A sum of squares for the XY model in a field on an infinite comb

Each site has a spin ½ with Pauli matrices X, Y, Z, and a string is a product of these. H is the sum of h over all shifts of the site numbers by multiples of 2. Enclose the ground-state energy per cell, e₀, for
  (a) h = −3X₁X₂ − 2X₁X₃ − 2Y₁Y₂ − 2Y₁Y₃ − Z₁ − Z₂
  (b) h = X₁X₂ − X₁X₃ + 3Y₁Y₂ + 3Y₁Y₃ − 5X₁ − 5X₂

Bounds are rounded outwards (lower ones down, upper ones up). Unless stated otherwise, percentages come from the rounded numbers as printed.

(a) Giving each term its own lowest eigenvalue, e₀ ≥ −11. The aim is to write the energy as a constant plus squares A†A, whose means cannot be negative. H is unchanged by shifts. Average the ground state over them, and write ≃ between operators that then have equal means. In A†A, two strings with real coefficients leave a cross term only if they commute, and a relative factor i reverses that. Take
  A₁ = 4 − 3X₁X₂ − 6Y₁Y₃ + 6Z₁ + 4iX₁Y₂ − 4iY₁X₃ − 4iY₁Z₃X₄
    A₁†A₁ = 145 − 24X₁X₂ − 48Y₁Y₃ + 48Z₁ + 24Z₂ − 24Z₁X₂X₃ − 24Z₁X₂Z₃X₄ − 48Z₁Y₂Y₃ + 48Z₃ − 48X₃X₄ − 48Y₁Y₂ − 48X₁X₃ − 48X₁Z₃X₄ ≃ 145 − 72X₁X₂ − 48Y₁Y₃ + 96Z₁ + 24Z₂ − 24Z₁X₂X₃ − 24Z₁X₂Z₃X₄ − 48Z₁Y₂Y₃ − 48Y₁Y₂ − 48X₁X₃ − 48X₁Z₃X₄
  A₂ = 6 − 6X₃X₄ − 3Y₃Y₅ − 6Z₃ + 2iX₁Y₃ − 4iX₃Y₄ + 2iY₃X₅ + iZ₁X₂Y₃
    A₂†A₂ = 142 − 72X₃X₄ − 36Y₃Y₅ − 72Z₃ + 24X₁Z₃X₄ − 48Z₄ + 24Z₃X₄X₅ + 12Z₁X₂Z₃X₄ + 24Z₃Y₄Y₅ − 12Z₅ − 24X₁X₃ − 48Y₃Y₄ − 24X₃X₅ − 12Z₁X₂X₃ + 8X₁X₅ + 4Z₁X₂X₅ ≃ 142 − 72X₁X₂ − 36Y₁Y₃ − 84Z₁ + 24X₁Z₃X₄ − 48Z₂ + 12Z₁X₂X₃ + 12Z₁X₂Z₃X₄ + 24Z₁Y₂Y₃ − 48X₁X₃ − 48Y₁Y₂ + 8X₁X₅ + 4Z₁X₂X₅
  A₃ = 4 − 3Y₁Y₃ − 2iY₁X₂ − 2X₁X₅
    A₃†A₃ = 33 − 24Y₁Y₃ − 16X₁X₅ − 8Z₁X₂X₅
Let W = A₁†A₁ + 2A₂†A₂ + A₃†A₃, and compare it with the energy term by term:
operator | coefficient in W | in 72h
X₁X₂ | −72 + 2·(−72) = −216 | −216
X₁X₃ | −48 + 2·(−48) = −144 | −144
Y₁Y₂ | −48 + 2·(−48) = −144 | −144
Y₁Y₃ | −48 + 2·(−36) − 24 = −144 | −144
Z₁ | 96 + 2·(−84) = −72 | −72
Z₂ | 24 + 2·(−48) = −72 | −72
Z₁X₂X₃ | −24 + 2·12 = 0 | 0
Z₁X₂Z₃X₄ | −24 + 2·12 = 0 | 0
Z₁Y₂Y₃ | −48 + 2·24 = 0 | 0
X₁Z₃X₄ | −48 + 2·24 = 0 | 0
X₁X₅ | 2·8 − 16 = 0 | 0
Z₁X₂X₅ | 2·4 − 8 = 0 | 0
1 | 145 + 2·142 + 33 = 462 | 0
So 72h ≃ W − 462. As ⟨W⟩ ≥ 0, e₀ ≥ −77/12 ≥ −6.4167.

For an upper bound, take the state (unnormalized, with Z = 1 on ↑), repeated every two sites:
  3|↑↑⟩ + 4|↑↓⟩ + 4|↓↑⟩ + 2|↓↓⟩ on sites 1 and 2, with ⟨X₁⟩ = 8/9, ⟨Y₁⟩ = 0, ⟨Z₁⟩ = ⟨Z₂⟩ = 1/9, ⟨X₁X₂⟩ = 44/45, ⟨Y₁Y₂⟩ = 4/9
A term's mean is the product of its parts' means in the blocks. This gives ⟨h⟩ = −3·(44/45) − 2·(8/9)·(8/9) − 2·(4/9) − 1/9 − 1/9 = −2278/405 ≤ −5.6246.

Hence −6.4167 ≤ e₀ ≤ −5.6246, a gap of 14% of the trial energy's depth below the spectrum's mean (at 0). A ring of 12 sites gives −5.926 (uncertified). Of the unrounded lower bound's slack in that ring, in shares rounded to add up, the squares in turn hold 34%, 23%, 43%.

(b) Term by term, e₀ ≥ −18. Average as before. Take
  A₁ = 10 + 4Y₁Y₃ − 4X₃X₄ − 2X₃X₅ + 2Y₃Y₅ − 3X₃
    A₁² = 149 + 80Y₁Y₃ − 80X₃X₄ − 40X₃X₅ + 40Y₃Y₅ − 60X₃ + 16Y₁Y₅ + 16X₄X₅ + 24X₄ + 8Z₃Z₅ + 12X₅ ≃ 149 + 120Y₁Y₃ − 80X₁X₂ − 40X₁X₃ − 48X₁ + 16Y₁Y₅ + 16X₂X₃ + 24X₂ + 8Z₁Z₃
  A₂ = 4Y₁Z₃X₄ − 4Y₁Z₃X₅ − 4Z₃X₄Y₅ + iX₄X₅ − iY₁Y₅
    A₂†A₂ = 50 − 32X₄X₅ − 32Y₁Y₅ − 16Z₃Z₅ ≃ 50 − 32X₂X₃ − 32Y₁Y₅ − 16Z₁Z₃
  A₃ = 3Y₁ + 5Y₂ + 4iZ₁ + 6iZ₂ − 3iZ₁X₂ − 3iX₁Z₂
    A₃†A₃ = 104 + 48Y₁Y₂ − 60X₁ + 48X₁X₂ − 84X₂
Let W = 2A₁² + A₂†A₂ + 5A₃†A₃:
operator | in W | in 80h
X₁X₂ | 2·(−80) + 5·48 = 80 | 80
X₁X₃ | 2·(−40) = −80 | −80
Y₁Y₂ | 5·48 = 240 | 240
Y₁Y₃ | 2·120 = 240 | 240
X₁ | 2·(−48) + 5·(−60) = −396 | −400
X₂ | 2·24 + 5·(−84) = −372 | −400
Y₁Y₅ | 2·16 − 32 = 0 | 0
X₂X₃ | 2·16 − 32 = 0 | 0
Z₁Z₃ | 2·8 − 16 = 0 | 0
1 | 2·149 + 50 + 5·104 = 868 | 0
So 80h ≃ W − 868 − 4X₁ − 28X₂. As ⟨W⟩ ≥ 0 and no string's mean exceeds 1 in size, e₀ ≥ (−868 − 4 − 28)/80 = −45/4 = −11.25.

For an upper bound, take the state, repeated every two sites:
  4|↑↑⟩ + 3|↑↓⟩ + 3|↓↑⟩ + 4|↓↓⟩ on sites 1 and 2, with ⟨X₁⟩ = ⟨X₂⟩ = 24/25, ⟨Y₁⟩ = 0, ⟨X₁X₂⟩ = 1, ⟨Y₁Y₂⟩ = −7/25
This gives ⟨h⟩ = 1 − (24/25)·(24/25) + 3·(−7/25) − 5·(24/25) − 5·(24/25) = −10.3616.

Hence −11.25 ≤ e₀ ≤ −10.3616, a gap of 8.6% of the trial energy's depth below the spectrum's mean (at 0). A ring of 12 sites gives −10.887. The squares hold 29%, 47%, 18%, and the leftover terms 6%.